Anticommutation bounds for the Kitaev–Heisenberg model on a ring of 5 with a dangling site on each vertex

With Pauli matrices X, Y, Z on 10 sites, H is the sum of
−YᵢYⱼ − ZᵢZⱼ on i–j = 1–2, 3–8, 4–5
−XᵢXⱼ − ZᵢZⱼ on i–j = 1–6, 2–7, 3–4, 5–10
−XᵢXⱼ − YᵢYⱼ on i–j = 1–5, 2–3, 4–9
Bound its lowest eigenvalue E₀.

Bounds, including those on the stars' eigenvalues, are rounded outwards (lower ones down, upper ones up). Percentages come from the printed bounds.

The 20 terms alone give E₀ ≥ −20×1 = −20. If strings P anticommute in pairs, (Σ cP)² = Σ c². Split H into such groups, and add up their minima:
  −Y₁Y₂ − Z₂Z₇ − X₂X₃ ≥ −√3
  −Z₁Z₂ − X₁X₆ − Y₁Y₅ ≥ −√3
  −Y₄Y₅ − Z₃Z₄ − X₄X₉ ≥ −√3
  −Z₄Z₅ − X₃X₄ − Y₄Y₉ ≥ −√3
  −X₂X₇ − Y₂Y₃ ≥ −√2
  −Z₅Z₁₀ − X₁X₅ ≥ −√2
  the 4 terms left, one by one, ≥ −4
So E₀ ≥ −4×√3 − 4×1 − 2×√2 ≥ −13.757.

Halving some terms between two groups does better:
  −0.5Y₁Y₂ − Z₁Z₆ − 0.5X₁X₅ ≥ −√1.5
  −0.5Y₁Y₂ − Z₂Z₇ − 0.5X₂X₃ ≥ −√1.5
  −0.5Z₁Z₂ − X₁X₆ − 0.5Y₁Y₅ ≥ −√1.5
  −0.5Z₁Z₂ − X₂X₇ − 0.5Y₂Y₃ ≥ −√1.5
  −Y₃Y₈ − 0.5Z₃Z₄ − 0.5X₂X₃ ≥ −√1.5
  −Z₃Z₈ − 0.5X₃X₄ − 0.5Y₂Y₃ ≥ −√1.5
  −0.5Y₄Y₅ − 0.5Z₃Z₄ − X₄X₉ ≥ −√1.5
  −0.5Y₄Y₅ − Z₅Z₁₀ − 0.5X₁X₅ ≥ −√1.5
  −0.5Z₄Z₅ − 0.5X₃X₄ − Y₄Y₉ ≥ −√1.5
  −0.5Z₄Z₅ − X₅X₁₀ − 0.5Y₁Y₅ ≥ −√1.5
So E₀ ≥ −10×√1.5 ≥ −12.248.

Or split H into stars, each with half of each of one site's bonds. Their lowest eigenvalues are at least −1.708 for {1…5} and −1 for {6…10}, so E₀ ≥ −13.54.

From above, take a stabilizer state with Y₃Y₈ = Z₃Z₈ = X₁X₆ = Z₁Z₆ = X₂X₇ = Z₂Z₇ = X₅X₁₀ = Z₅Z₁₀ = X₄X₉ = Y₄Y₉ = +1. The other 10 terms average 0, as each anticommutes with one of these (Y₁Y₂ with X₁X₆, Z₁Z₂ with X₁X₆, Y₄Y₅ with X₅X₁₀, Z₄Z₅ with X₅X₁₀, X₃X₄ with Y₃Y₈, Z₃Z₄ with Y₃Y₈, X₁X₅ with Z₁Z₆, Y₁Y₅ with X₁X₆, …). So E₀ ≤ −10×1 = −10.

Diagonalization certifies −11.66190 ≤ E₀ ≤ −11.66189. Relative to that upper bound, the groups are 5.0% off, the stars 16% and the stabilizer state 14%. A moment bound minimizes ⟨H⟩ requiring only ⟨O†O⟩ ≥ 0, for O in the span of 1 and:
  the 30 single Paulis (135 moments after symmetry): no gain over −20
  the 20 terms, knowing only which anticommute (Lovász): E₀ ≥ −12.248, 5.0% off
  the terms, with their true products (165 moments): E₀ ≥ −12.248, 5.0% off
  + all strings on a site or bond (765 moments, 0.3 s): E₀ ≥ −11.757, 0.82% off
  + products of touching terms (1494 moments, 1 s): E₀ ≥ −11.698, 0.31% off
  + products of any two terms (3456 moments, 15 s): E₀ ≥ −11.6681, 0.053% off

Uncertified means of each type of term:
term | Lovász | last relaxation | a ground state
YY on 1–2, 3–8, 4–5 | 0.544 | 0.468 | 0.468
ZZ on 1–2, 3–8, 4–5 | 0.544 | 0.524 | 0.522
XX on 1–6, 2–7, 3–4, … | 0.714 | 0.714 | 0.715
ZZ on 1–6, 2–7, 3–4, … | 0.714 | 0.715 | 0.716
XX on 1–5, 2–3, 4–9 | 0.544 | 0.524 | 0.522
YY on 1–5, 2–3, 4–9 | 0.544 | 0.468 | 0.468